A strict-correlation bound on the ground state of five electrons hopping on 9 sites in a row

A finite lattice model has five spin-polarized electrons, at most one per site. The sites are at A 0, B 1, C 2, D 3, E 4, F 5, G 6, H 7, J 8. The Coulomb pair energy 120/r is rounded to w = 120, 60, 40, 30, 24, 20, 17, 15 at distances r = 1, 2, 3, 4, 5, 6, 7, 8. A uniform field, adding 24 per unit of the first coordinate, gives the rounded site energies v = A 0, B 24, C 48, D 72, E 96, F 120, G 144, H 168, J 192. With n_i counting the particles on site i, the Hamiltonian is Ĥ = T + Σ v_i n_i + W, where W is the total repulsion and T hops with amplitude −t = −5 along the bonds AB, BC, CD, DE, EF, FG, GH, HJ. E₀ is its lowest eigenvalue.

Bounds are rounded outwards (lower ones down, upper ones up). Gaps come from the printed numbers.

The pair energies are
    B   C   D   E   F   G   H   J
A 120  60  40  30  24  20  17  15
B     120  60  40  30  24  20  17
C         120  60  40  30  24  20
D             120  60  40  30  24
E                 120  60  40  30
F                     120  60  40
G                         120  60
H                             120

Upper bounds. Without hopping, the best configuration (list of occupied sites) is ABDFJ, with repulsion 120 + 40 + 24 + 15 + 60 + 30 + 17 + 60 + 24 + 40 = 430 and site energy 408, so E₀ ≤ 838. A trial vector from diagonalizing 126 states gives E₀ ≤ 831.58, with ⟨n⟩ = A 1.00, B 0.98, C 0.04, D 0.97, E 0.02, F 0.92, G 0.07, H 0.19, J 0.80 (rounding makes them total 4.99). Gaps are relative to the 6.42 that hopping gains.

Lower bounds. For any potential u, Ĥ = (T + Σ (v_i + u_i) n_i) + (W − Σ u_i n_i). The first part describes free fermions, and is at least the sum of its lowest filled levels, which are rounded down here. The second is classical, and is at least its minimum over the 126 configurations.
1. Take u = 0. The filled levels sum to −1.03 + 23.97 + 47.99 + 71.99 + 96.00 = 238.92. The classical minimum is 385, at ACEGJ. So E₀ ≥ 623.92 (gap 3235%).
2. Take u = −v, which leaves bare hopping. The filled levels sum to −9.52 − 8.10 − 5.88 − 3.10 + 0.00 = −26.60. The classical minimum is 430 + 408 = 838, at ABDFJ. So E₀ ≥ 811.40 (gap 314%).
3. Take the mean field of the trial occupations, Σ_{j≠i} w_ij ⟨n_j⟩, rounded and shifted: u = (78, 110, 235, 69, 214, 47, 146, 107, 0). The filled levels sum to 77.55 + 134.27 + 140.68 + 166.62 + 191.69 = 710.81. The classical minimum is 461 − 780 = −319, at ACEGH. So E₀ ≥ 391.81 (gap 6850%).
4. Maximize over u, which is Kohn–Sham theory with the strictly correlated functional, and round: u = (97, 173, 158, 123, 107, 72, 58, 31, 0). The filled levels sum to 96.75 + 187.42 + 189.28 + 191.53 + 195.81 = 860.79. The classical minimum is 531 − 566 = −35, at ABCEH (tied with ABDFH, ABDFJ, ACEGJ and BCEGJ). So E₀ ≥ 825.79 (gap 90%).

Before u is rounded, mixtures of the free ground states and of the classical minima share one density, A 1.00, B 0.84, C 0.21, D 0.79, E 0.21, F 0.79, G 0.16, H 0.26, J 0.74 (uncertified). The determinant of the filled levels is itself a trial state, with energy at most 844.3, which is worse than not hopping at all. The gap of 5.79 has two sources: the trial vector lies 3.68 above step 4's sum of levels and 2.11 above its classical minimum. Eight of the vector's likeliest configurations are
configuration | repulsion W | Σu | W − Σu above its minimum | probability
ABDFJ | 430 | 465 | 0 | 0.696
ABDFH | 461 | 496 | 0 | 0.179
ABDGJ | 420 | 451 | 4 | 0.061
ABCFJ | 486 | 500 | 21 | 0.016
ACDFJ | 443 | 450 | 28 | 0.012
ABDEJ | 496 | 500 | 31 | 0.0094
ABEFJ | 466 | 449 | 52 | 0.0049
ABCFH | 515 | 531 | 19 | 0.0045

Changing the hopping, with u optimized anew and each gap relative to that hopping's gain:
t | E₀ ≥, with u = 0 | E₀ ≥, best u | E₀ ≤ | gap
2 | 624.8 | 835.54 | 836.81 | 107%
5 | 623.9 | 825.79 | 831.58 | 90%
8 | 622.3 | 813.26 | 823.74 | 73%
20 | 608.3 | 757.05 | 779.68 | 39%
80 | 392.5 | 457.89 | 496.60 | 11%
200 | −216.5 | −158.78 | −119.74 | 4.1%